A two-dimensional donor in a magnetic field, with a flux line: moment bounds

In effective atomic units H = ½(p + A)² − 1/r in the continuum plane, with A_φ = 5r + (1/3)/r and no spin. Enclose E, the lowest level that goes as e^(imφ) with m = −1 and vanishes at the origin.

Bounds are rounded outwards (lower ones down, upper ones up). Gaps and percentages come from the printed numbers.

The radial potential is (2/9)/r² − 1/r − 10/3 + 12.5r². Without the charge, the lowest radial function is g = r^(2/3) exp(−2.5r²), at 5. Write E = 5 − b. Then b > 0, and dropping the r² term gives b ≤ 1279/147.

The true radial function ψ is positive, so μⱼ = ∫rʲgψ dr are moments of a positive measure. Testing the equation against rʲg gives (b + 5j)μⱼ₊₁ = μⱼ + ½j(j + 4/3)μⱼ₋₁. From μ₀ = 1,
  μ₁ = 1/b
  μ₂ = (μ₁ + (7/6)μ₀)/(b + 5) = (6 + 7b)/[6b(5 + b)]
  μ₃ = (μ₂ + (10/3)μ₁)/(b + 10) = (106 + 27b)/[6b(5 + b)(10 + b)]
  μ₄ = (μ₃ + (13/2)μ₂)/(b + 15) = (992 + 1042b + 91b²)/[12b(5 + b)(10 + b)(15 + b)]
  μ₅ = (μ₄ + (32/3)μ₃)/(b + 20) = (104736 + 35830b + 2001b²)/[36b(5 + b)(10 + b)(15 + b)(20 + b)]
  μ₆ = (μ₅ + (95/6)μ₄)/(b + 25) = (2094272 + 2145700b + 275892b² + 8645b³)/[72b(5 + b)(10 + b)(15 + b)(20 + b)(25 + b)]

So every Hankel determinant of the moments is positive. Each is cleared of positive factors here, and solved within the interval left so far.
  μ₀μ₂ − μ₁²: −30 + 7b² > 0, so b ≥ 2.0701.
  μ₁μ₃ − μ₂²: 2820 + 570b − 412b² − 49b³ > 0, so b ≤ 2.8378.
  3×3, from μ₀ to μ₄: 468000 − 1035000b − 753900b² + 85200b³ + 112330b⁴ + 17777b⁵ + 784b⁶ > 0, so b ≥ 2.3821.
  3×3, from μ₁ to μ₅: 7322868000 + 4925844000b + 17473800b² − 656603400b³ − 203183180b⁴ − 26446918b⁵ − 1572887b⁶ − 34692b⁷ > 0, so b ≤ 2.4429.

To illustrate, take b a little off the final result. At b = 2.4, μ₁ to μ₆ are 0.416667, 0.213964, 0.129262, 0.0873579, 0.0654534 and 0.0528694, and the matrix from μ₀ has pivots 1.00, 0.0404, 0.00171 and −0.0035. At b = 2.44, μ₁ to μ₇ are 0.409836, 0.211896, 0.126850, 0.0862483, 0.0641407, 0.0521042 and 0.0451048, and the matrix from μ₁ has pivots 0.410, 0.0173, 1.90e-4 and −0.017. So both are excluded.

Exact root isolation continues this, with abs(b) taken at the last upper bound:
last moment | degree in b | b ≥ | b ≤ | gap/abs(b) | seconds
μ₂ | 2 | 2.0 | 8.8 | 2.8 | <0.001
μ₃ | 3 | 2.07 | 2.84 | 0.32 | <0.001
μ₄ | 6 | 2.38 | 2.84 | 0.19 | 0.002
μ₅ | 7 | 2.382 | 2.443 | 0.025 | 0.003
μ₆ | 12 | 2.415 | 2.443 | 0.012 | 0.005
μ₇ | 14 | 2.4154 | 2.4205 | 0.0021 | 0.007
μ₈ | 20 | 2.4184 | 2.4205 | 8.7e-4 | 0.01
μ₉ | 22 | 2.41848 | 2.41889 | 1.7e-4 | 0.01
μ₁₀ | 30 | 2.41873 | 2.41889 | 6.6e-5 | 0.03
μ₁₁ | 33 | 2.418738 | 2.418772 | 1.4e-5 | 0.05
μ₁₂ | 42 | 2.418759 | 2.418772 | 5.4e-6 | 0.1
μ₁₃ | 45 | 2.4187598 | 2.4187624 | 1.1e-6 | 0.1
μ₁₄ | 56 | 2.41876153 | 2.41876239 | 3.6e-7 | 0.2
So 2.58123761 ≤ E ≤ 2.58123847. First-order theory gives b ≈ √5·Γ(7/6)/Γ(5/3) ≈ 2.298, which understates the binding by 5.0%.